Comparing two shapes by bounds, starting from 6 electrons in 6 orbitals of azetidine

Azetidine (C₃H₇N, SMILES C1CNC1, with its heavy atoms numbered from the left). Bond lengths in Å: N–C4 1.47; C1–C4 1.53; C4–H10 1.10. We keep 6 electrons in 6 localized RHF/6-31G orbitals, and freeze the other 26. Filled in the mean field: 1 = σ(N–C4), 2 = σ(C4–H10), 3 = σ(C1–C4). Empty: 4 = σ*(C1–C4), 5 = σ*(N–C4), 6 = σ*(C4–H10).
H = Σ h_pq E_pq + ½ Σ (pq|rs) (E_pq E_rs − δ_qr E_ps), where E_pq = a†_p↑ a_q↑ + a†_p↓ a_q↓. It is defined by these rounded integrals, in millihartree, with h_pq = h_qp and (pq|rs) = (qp|rs) = (rs|pq). Any others are small, and are set to zero.
h11 = −3067, h22 = −2911, h33 = −2941, h44 = −2075, h55 = −2204, h66 = −2060, h12 = −114, h13 = −176, h14 = 37, h15 = 272, h16 = −11, h23 = −131, h24 = 38, h25 = 42, h26 = −344, h34 = 343, h35 = 54, h36 = −21, h45 = 34, h46 = −4, h56 = 2
(11|11) = 726, (11|22) = 392, (11|33) = 400, (11|44) = 403, (11|55) = 657, (11|66) = 403, (22|22) = 688, (22|33) = 400, (22|44) = 408, (22|55) = 423, (22|66) = 635, (33|33) = 676, (33|44) = 616, (33|55) = 424, (33|66) = 410, (44|44) = 609, (44|55) = 430, (44|66) = 418, (55|55) = 650, (55|66) = 436, (66|66) = 635
(12|12) = 15, (13|13) = 13, (14|14) = 15, (15|15) = 171, (16|16) = 16, (23|23) = 17, (24|24) = 21, (25|25) = 24, (26|26) = 158, (34|34) = 154, (35|35) = 19, (36|36) = 18, (45|45) = 22, (46|46) = 22, (56|56) = 24
(11|12) = 17, (11|13) = 24, (11|14) = −9, (11|15) = 51, (11|16) = −4, (11|23) = −4, (11|24) = 10, (11|25) = −34, (11|26) = 92, (11|34) = −84, (11|35) = −32, (11|36) = −14, (11|45) = 20, (11|46) = 22, (11|56) = −10, (22|12) = 14, (22|14) = 9, (22|15) = −95, (22|16) = 25, (22|23) = 21, (22|24) = −5, (22|25) = −4, (22|34) = −100, (22|35) = 10, (22|36) = 25, (22|45) = −20, (22|46) = −10, (22|56) = −9, (33|12) = −4, (33|13) = 20, (33|14) = −25, (33|15) = −82, (33|16) = −14, (33|23) = 17, (33|24) = −31, (33|25) = 12, (33|26) = 94, (33|34) = −3, (33|35) = −14, (33|36) = 4, (33|45) = 16, (33|46) = −7, (33|56) = 25, (44|13) = 14, (44|14) = −19, (44|15) = −88, (44|16) = −10, (44|23) = 11, (44|24) = −23, (44|25) = 6, (44|26) = 100, (44|35) = −9, (44|45) = 10, (44|56) = 21, (55|12) = 12, (55|13) = 18, (55|14) = −5, (55|15) = 19, (55|16) = −5, (55|24) = 6, (55|25) = −23, (55|26) = 106, (55|34) = −101, (55|35) = −23, (55|36) = −9, (55|45) = 12, (55|46) = 18, (66|12) = 8, (66|13) = 5, (66|14) = 4, (66|15) = −98, (66|16) = 17, (66|23) = 14, (66|26) = −4, (66|34) = −106, (66|35) = 3, (66|36) = 17, (66|45) = −13, (66|46) = −3
(12|15) = −10, (12|16) = 12, (12|24) = 4, (12|25) = −17, (12|26) = 10, (12|56) = −15, (13|14) = −12, (13|15) = −7, (13|16) = −3, (13|26) = 5, (13|34) = −8, (13|35) = −15, (13|36) = −4, (13|45) = 14, (14|15) = 6, (14|16) = 4, (14|24) = 4, (14|34) = −3, (14|35) = 14, (14|45) = −16, (14|56) = −3, (15|16) = −7, (15|23) = −3, (15|25) = −5, (15|26) = −39, (15|34) = 43, (15|35) = −3, (15|45) = 6, (15|46) = −5, (15|56) = −8, (16|25) = −14, (16|26) = −6, (16|36) = 4, (16|45) = −4, (16|56) = −17, (23|24) = −17, (23|25) = 4, (23|26) = 7, (23|34) = −10, (23|35) = 3, (23|36) = 15, (23|46) = −16, (24|25) = −7, (24|26) = −5, (24|34) = −4, (24|36) = −14, (24|46) = 18, (24|56) = −4, (25|26) = −7, (25|35) = 5, (25|46) = −4, (25|56) = 20, (26|34) = −43, (26|36) = −4, (26|46) = 7, (26|56) = 9, (34|35) = 5, (34|36) = −4, (34|45) = 5, (34|46) = −4, (34|56) = −8, (35|36) = 6, (35|45) = −19, (35|46) = −4, (36|45) = −4, (36|46) = −18

H′ is for the same electrons at another shape. Azetidine (C₃H₇N, SMILES C1CNC1, with its heavy atoms numbered from the left), with its C1–C4 bond stretched from 1.53 to 2.30 Å. Bond lengths in Å: N–C4 1.43; C4–H10 1.08. The orbitals are named as before.
H′ has the same form, plus the constant −1048 for the change in the energy of the nuclei and frozen electrons:
h11 = −3049, h22 = −2850, h33 = −2144, h44 = −1995, h55 = −2065, h66 = −1933, h12 = −136, h13 = −111, h14 = 29, h15 = 208, h16 = −22, h23 = −84, h24 = 39, h25 = 56, h26 = −286, h34 = 435, h35 = 30, h36 = −20, h45 = 18, h46 = 4, h56 = 39
(11|11) = 745, (11|22) = 394, (11|33) = 351, (11|44) = 372, (11|55) = 674, (11|66) = 403, (22|22) = 698, (22|33) = 350, (22|44) = 369, (22|55) = 423, (22|66) = 640, (33|33) = 441, (33|44) = 442, (33|55) = 353, (33|66) = 342, (44|44) = 474, (44|55) = 380, (44|66) = 364, (55|55) = 663, (55|66) = 430, (66|66) = 636
(12|12) = 14, (13|13) = 14, (14|14) = 15, (15|15) = 170, (16|16) = 16, (23|23) = 20, (24|24) = 23, (25|25) = 24, (26|26) = 157, (34|34) = 158, (35|35) = 13, (36|36) = 12, (45|45) = 19, (46|46) = 17, (56|56) = 24
(11|12) = 16, (11|13) = 11, (11|15) = 47, (11|16) = −12, (11|24) = 3, (11|25) = −37, (11|26) = 94, (11|34) = −109, (11|35) = −16, (11|36) = −7, (11|45) = 14, (11|46) = 13, (11|56) = −6, (22|12) = 11, (22|14) = 3, (22|15) = −93, (22|16) = 26, (22|23) = 3, (22|24) = −3, (22|25) = 4, (22|26) = 7, (22|34) = −125, (22|35) = 6, (22|36) = 15, (22|45) = −13, (22|46) = −8, (22|56) = −7, (33|12) = 6, (33|13) = 20, (33|14) = −19, (33|15) = −48, (33|23) = 23, (33|24) = −22, (33|26) = 57, (33|35) = −13, (33|36) = 8, (33|45) = 13, (33|46) = −11, (33|56) = 8, (44|12) = 8, (44|13) = 15, (44|14) = −16, (44|15) = −61, (44|23) = 16, (44|24) = −18, (44|26) = 74, (44|34) = −3, (44|35) = −9, (44|36) = 5, (44|45) = 10, (44|46) = −8, (44|56) = 10, (55|12) = 12, (55|13) = 8, (55|15) = 28, (55|16) = −11, (55|25) = −26, (55|26) = 104, (55|34) = −120, (55|35) = −11, (55|36) = −5, (55|45) = 8, (55|46) = 11, (66|12) = 6, (66|13) = 5, (66|15) = −91, (66|16) = 19, (66|25) = 6, (66|26) = −9, (66|34) = −124, (66|35) = 3, (66|36) = 12, (66|45) = −8, (66|46) = −5
(12|15) = −12, (12|16) = 11, (12|25) = −16, (12|26) = 13, (12|34) = −4, (12|56) = −13, (13|14) = −14, (13|15) = −5, (13|23) = 7, (13|24) = −7, (13|26) = 3, (13|34) = −6, (13|35) = −12, (13|36) = 3, (13|45) = 14, (13|46) = −4, (13|56) = 3, (14|15) = 6, (14|23) = −8, (14|24) = 8, (14|35) = 13, (14|36) = −4, (14|45) = −15, (14|46) = 5, (15|16) = −7, (15|25) = −6, (15|26) = −37, (15|34) = 48, (15|35) = −4, (15|45) = 7, (15|56) = −10, (16|25) = −12, (16|26) = −8, (16|45) = −3, (16|56) = −17, (23|24) = −21, (23|25) = 4, (23|26) = 6, (23|34) = −3, (23|35) = −5, (23|36) = 12, (23|45) = 6, (23|46) = −15, (24|25) = −5, (24|26) = −4, (24|35) = 6, (24|36) = −13, (24|45) = −7, (24|46) = 17, (24|56) = −3, (25|26) = −8, (25|46) = −3, (25|56) = 19, (26|34) = −47, (26|36) = −6, (26|46) = 4, (26|56) = 10, (34|36) = −3, (34|45) = 3, (34|56) = −8, (35|45) = −15, (35|46) = 3, (36|46) = −14, (45|46) = −4

The change of shape costs 104 if each singlet level is taken as its leading configuration's energy. Is its true cost above or below 52? Prove which, and then bound it from both sides. The answer is for these Hamiltonians, not the real molecule. The exact low levels and their states were computed first, by diagonalization. No proof relies on them, but they were used to pose the problem, and help to choose where to start, which bounds to try or keep and when to stop. A ket such as |2u20d0⟩ is the normalized, spin-adapted configuration with those occupations n1, n2, …, where u and d are single electrons that raise and lower the running spin by ½ (Condon–Shortley phases, creators in orbital order). Numbers are shown rounded, so 0.00 need not be exactly zero, and bounds are rounded outwards. Any number whose inputs aren't all shown comes from unrounded values, and a list of the lowest or largest may stop within a tie.

Setting up
E₁ ≤ E₂ ≤ … are the levels of H on the 175 singlet configurations of 6 electrons.
Measure energies from ⟨222000|H|222000⟩ = 2h11 + 2h22 + 2h33 + (11|11) + (22|22) + (33|33) + 4(11|22) + 4(11|33) + 4(22|33) − 2(12|12) − 2(13|13) − 2(23|23) = −2·3067 − 2·2911 − 2·2941 + 726 + 688 + 676 + 4·392 + 4·400 + 4·400 − 2·15 − 2·13 − 2·17 = −11070. The mean field of |222000⟩, F_pq = h_pq + Σ_r n_r [(pq|rr) − ½(pr|rq)], has F11 = −785, F22 = −671, F33 = −695, F44 = 589, F55 = 590, F66 = 644, F12 = −91, F13 = −132, F23 = −101, F45 = 62, F46 = 11 and F56 = 22, with the rest at most 1 in size.
The lowest diagonal energies:
  |222000⟩ at 0
  ⟨2u20d0|H|2u20d0⟩ = F55 − F22 − (22|55) + 2(25|25) = 590 + 671 − 423 + 2·24 = 886 (σ(C4–H10) → σ*(N–C4))
  ⟨2u2d00|H|2u2d00⟩ = F44 − F22 − (22|44) + 2(24|24) = 589 + 671 − 408 + 2·21 = 894 (σ(C4–H10) → σ*(C1–C4))
  |22u0d0⟩ at 899, |22u00d⟩ at 965
E′₁ ≤ E′₂ ≤ … are the levels of H′ on the 175 singlet configurations of 6 electrons. In the working for a level of H′, every H and integral refers to H′. The mean field of |222000⟩ in H′ has F11 = −842, F22 = −698, F33 = −335, F44 = 175, F55 = 628, F66 = 652, F12 = −104, F13 = −80, F23 = −58, F45 = 45 and F56 = 44, with the rest at most 3 in size.
The lowest diagonal energies:
  |222000⟩ at 104
  ⟨22ud00|H′|22ud00⟩ = 104 + F44 − F33 − (33|44) + 2(34|34) = 104 + 175 + 335 − 442 + 2·158 = 488 (σ(C1–C4) → σ*(C1–C4))
  ⟨220200|H′|220200⟩ = 104 + 2F44 − 2F33 + (33|33) + (44|44) − 4(33|44) + 2(34|34) = 104 + 2·175 + 2·335 + 441 + 474 − 4·442 + 2·158 = 587 (σ(C1–C4)² → σ*(C1–C4)²)
  |2u2d00⟩ at 654, |22u0d0⟩ at 740

Second-order estimates
A configuration with coupling r that lies Δ higher should lower a state by the gain √(Δ²/4 + r²) − Δ/2 ≈ r²/Δ. Summed gains steer the work but prove nothing:
  E₁ from |222000⟩: 0 − 16 for |022020⟩ (r = 171, Δ = 1840) − 14 for |202002⟩ (r = 158, Δ = 1729) − 14 for |220200⟩ (r = 154, Δ = 1697) − 11 for the rest = −55
  E′₁ from |222000⟩: 104 − 47 for |220200⟩ (r = 158, Δ = 483) − 14 for |022020⟩ (r = 170, Δ = 1992) − 14 for |202002⟩ (r = 157, Δ = 1788) − 17 for the rest = 12

So try to prove E′₁ − E₁ > 52, which takes a lower bound on E′₁ and an upper bound on E₁.

A trial state for E₁
Let ψ be the normalized lowest state in a trial space of selected configurations, with the mean μ (an upper bound), the residual r = (H − μ)ψ and the variance σ² = |r|². Select |222000⟩. Then μ = 0.0 and σ² = 97300. Each addition cancels its share of σ², but brings new residuals.
Candidates to add:
  |220200⟩ (σ(C1–C4)² → σ*(C1–C4)²): r = 154, Δ = 1697, gain 14, share 24%
  |2udu0d⟩: r = 57, Δ = 1562.5, gain 2.1, share 3%
  |202002⟩ (σ(C4–H10)² → σ*(C4–H10)²): r = 158, Δ = 1729, gain 14, share 26%
  |022020⟩ (σ(N–C4)² → σ*(N–C4)²): r = 171, Δ = 1840, gain 16, share 30%
This step's goal is to bring the upper bound on E₁ below −49.7. Steps of up to five configurations, from a longer list, were tried, but the best of each size falls short of that, so settle for a smaller one. Add |220200⟩, |202002⟩ and |022020⟩, the best three of these for μ. Then μ = −43.2 and σ² = 19000.
The largest |r| are 54 on |2udu0d⟩, 54 on |u2dud0⟩ and 51 on |ud20ud⟩. Totals above each cut:
  above 50: three configurations, gain 5.1, share 44%
  above 30: six configurations, gain 7.0, share 63%
  above 20: 10 configurations, gain 7.9, share 78%
This step's goal is to bring the upper bound on E₁ below −48.6. Of the cuts on |r| that were tried (50 and 30), take the highest that meets the goal. Add all above 30, and then any whose new residuals are above it, which takes the trial space from four to 12 configurations. Then μ = −49.79 and σ² = 5930.

A lower bound on E′₁
Gershgorin's theorem, with positive weights w, comes from a square (w_g c_f ± w_f c_g)² in the amplitudes of each two coupled configurations. Outside a chosen model space, it puts H above the diagonal matrix G_f = H_ff − R_f/w_f, with R_f = Σ |H_fg| w_g over the others outside. If the model space has m configurations, then by min-max level m + 1 is at least the lowest row G_f.
Take an empty model space. Equal weights give:
  |222000⟩: 104 − (170 to |022020⟩ + 158 to |220200⟩ + 157 to |202002⟩ + 578 to 35 others) = −959
  |22ud00⟩: 488 − (170 to |02ud20⟩ + 157 to |20ud02⟩ + 83 to |u202d0⟩ + 868 to 55 others) = −790
The other 173 rows are at least −761. So E′₁ ≥ −959. No weights can lift every row above a configuration's second-order energy, the lowest root of t = H_ff − Σ H_fg²/(H_gg − t), since each neighbour g needs w_g ≥ |H_fg| w_f/(H_gg − t). The lowest root, for |222000⟩, is t = 104 − 158²/(587 − t) − 170²/(2096 − t) − 157²/(1892 − t) − … = 18. To reach a target t, start at w = 1 and keep raising each weight to the first whole number above R_f/(H_ff − t).
Try the target t = 3. 25 rows fall short, the worst needing 1063/101 = 11 for |222000⟩, 1278/485 = 2.6 for |22ud00⟩ and 1348/584 = 2.3 for |220200⟩. The weights run away, as none can beat −26 (computed), the lowest level outside the model space if every coupling is made negative.

Now E′₁ − E₁ ≥ −959 + 49.7 = −909.3. To second order E′₁ ≈ 12 and E₁ ≈ −52.4, which are 971 and 3 from their bounds.

A lower bound on E′₂
Bounds on E′₂, E′₃, E′₄ and E′₅ were sought with four model spaces from a greedy search, and the one below was picked for a wide gap, favouring fewer states to follow.
Take |222000⟩ as the model space. Equal weights give:
  |22ud00⟩: 488 − (170 to |02ud20⟩ + 157 to |20ud02⟩ + 83 to |u202d0⟩ + 865.2 to 54 others) = −787.2
  |220200⟩: 587 − (170 to |020220⟩ + 157 to |200202⟩ + 99 to |u2d200⟩ + 764 to 41 others) = −603
The other 172 rows are at least −546. So E′₂ ≥ −788. The lowest root, for |22ud00⟩, is t = 488 − 170²/(2487 − t) − 157²/(2280 − t) − 65²/(779 − t) − … = 406. The true limit for weights is 231 (computed).
Take the target t = 200, which bisection finds to be the highest multiple of 20 that weights of up to 99 reach. 32 rows fall short, the worst needing 1275/288 = 4.4 for |22ud00⟩, 1190/387 = 3.1 for |220200⟩ and 1199/454 = 2.6 for |2u2d00⟩. The weights settle at 72 for |22ud00⟩; 50 for |2u2d00⟩; 46 for |220200⟩; 42 for |u22d00⟩; 36 for |2ud200⟩; 34 for |22u0d0⟩; 30 for |u2d200⟩; 2 to 25 for 167 more. For example:
  |22ud00⟩: 488 − (65·42 to |u22d00⟩ + 42·50 to |2u2d00⟩ + 15896 to 55 others)/72 = 200
  |2u2d00⟩: 654 − (145·36 to |2ud200⟩ + 112·42 to |u22d00⟩ + 12737 to 51 others)/50 = 201
So E′₂ ≥ 200.

A trial state for E′₁
Select |222000⟩. Then μ = 104.0 and σ² = 100000. If the first level is E and the second is at least β > μ, then ⟨(H − E)(H − β)⟩ ≥ 0 gives Temple's bound E ≥ μ − σ²/(β − μ), whose last term is the loss. With β = 200, E′₁ ≥ 104.0 − 100300/96 = −950.

Now E′₁ − E₁ ≥ −950 + 49.7 = −900.3. To second order E′₁ ≈ 12 and E₁ ≈ −52.4, which are 962 and 3 from their bounds.

Improving the trial state for E′₁
With g = β − μ, Temple's bound should rise by σ²/g − (σ² − r²)/(g + gain) − gain, so the gain itself helps while the variance that is left is above g(g + gain), and hurts after that.
Candidates to add:
  |220200⟩: r = 158, Δ = 483, gain 47, rise 471
  |2uud0d⟩: r = −59, Δ = 1269, gain 2.7, rise 61
  |2udu0d⟩: r = 60, Δ = 993, gain 3.6, rise 70
  |202002⟩ (σ(C4–H10)² → σ*(C4–H10)²): r = 157, Δ = 1788, gain 13.7, rise 341
  |u2udd0⟩: r = 60.6, Δ = 1371, gain 2.7, rise 63
  |u2dud0⟩: r = −61, Δ = 1081, gain 3.4, rise 70
  |022020⟩ (σ(N–C4)² → σ*(N–C4)²): r = 170, Δ = 1992, gain 14.4, rise 384
This step's goal is to lift the lower bound on E′₁ above 27. Steps of up to six configurations were tried, but the best of each size falls short of that, so settle for a smaller one. Add all but |2uud0d⟩ and |u2udd0⟩, the best five of these for the lower bound. Then μ = 27.1 and σ² = 16600. So E′₁ ≥ 27.1 − 16600/173 = −69.

Now E′₁ − E₁ ≥ −69 + 49.7 = −19.3. To second order E′₁ ≈ 19 and E₁ ≈ −52.4, which are 88 and 3 from their bounds.

Improving the trial state for E′₁
The largest |r| are 60 on |020220⟩, 57 on |200202⟩ and 44 on |ud20ud⟩. Totals above each cut:
  above 30: three configurations, gain 3.9, share 54%
  above 20: seven configurations, gain 5.5, share 70%
  above 10: 24 configurations, gain 7.9, share 94%
  above 5: 38 configurations, gain 8.3, share 99%
This step's goal is to lift the lower bound on E′₁ above 3.7. Of the cuts on |r| that were tried (50, 30, 20 and 10), take the highest that meets the goal. Add all above 10, and then any whose new residuals are above it, which takes the trial space from six to 34 configurations. Then μ = 19.1 and σ² = 1230. So E′₁ ≥ 19.05 − 1230/181 = 12.2.

Hence E′₁ − E₁ ≥ 12.2 + 49.7 = 61.9, which is above 52.

A lower bound on E₂
Bounds on E₂, E₃, E₄ and E₅ were sought with four model spaces from a greedy search, and the one below was picked for a wide gap, favouring fewer states to follow.
Take |222000⟩ as the model space. Equal weights give:
  |2u20d0⟩: 886 − (154 to |2u02d0⟩ + 132 to |ud2020⟩ + 127 to |2020ud⟩ + 892.0001 to 55 others) = −419.0001
  |2u2d00⟩: 894 − (171 to |0u2d20⟩ + 119 to |202u0d⟩ + 118 to |2ud200⟩ + 895 to 53 others) = −409
  |22u0d0⟩: 899 − (158 to |20u0d2⟩ + 117 to |u2d020⟩ + 116 to |220ud0⟩ + 919 to 56 others) = −411
The other 171 rows are at least −384. So E₂ ≥ −420. The lowest root, for |2u20d0⟩, is t = 886 − 111²/(899 − t) − 68²/(894 − t) − 132²/(1728 − t) − … = 720. The true limit for weights is 458 (computed).
Take the target t = 350, which bisection finds to be the highest multiple of 50 that weights of up to 20 reach. 30 rows fall short, the worst needing 1305/536 = 2.4 for |2u20d0⟩, 1303/544 = 2.4 for |2u2d00⟩ and 1310/549 = 2.4 for |22u0d0⟩. The weights settle at 16 for |2u20d0⟩ and |22u0d0⟩; 15 for |2u2d00⟩; 14 for |22ud00⟩; 13 for |u22d00⟩ and |u220d0⟩; 2 to 11 for 139 more; 1 elsewhere. For example:
  |2u20d0⟩: 886 − (111·16 to |22u0d0⟩ + 68·15 to |2u2d00⟩ + 5422 to 56 others)/16 = 372
  |22u0d0⟩: 899 − (111·16 to |2u20d0⟩ + 108·13 to |u220d0⟩ + 5310 to 57 others)/16 = 368
So E₂ ≥ 350. With β = 350, E₁ ≥ −49.79 − 5930/400 = −64.7. From here, aim for a window of at most 20 on E′₁ − E₁.

Now E′₁ − E₁ lies in [61.9, 83.8], whose width has 6.9 from E′₁ and 15 from E₁.

Improving the trial state for E₁
The largest |r| are 30 on |200202⟩, 21 on |202020⟩ and 21 on |u2d020⟩. This step's goal is to bring the window on E₁ below 12.1. Of the cuts on |r| that were tried (20 and 10), take the highest that meets the goal. Add all above 20, which takes the trial space from 12 to 16 configurations. Then μ = −50.7 and σ² = 3920. So E₁ ≥ −50.7 − 3920/401 = −60.5.

Result
E′₁ lies in [12.2, 19.1] and E₁ lies in [−60.5, −50.7]. So the change in energy, E′₁ − E₁, is between 12.2 + 50.7 = 62.9 and 19.1 + 60.5 = 79.6, or in [165, 209] kJ/mol. Diagonalization gives E′₁ − E₁ = 70.8 (computed). The diagonal energies of |222000⟩ in H′ and |222000⟩ in H alone give 104, which is too high by at least 24.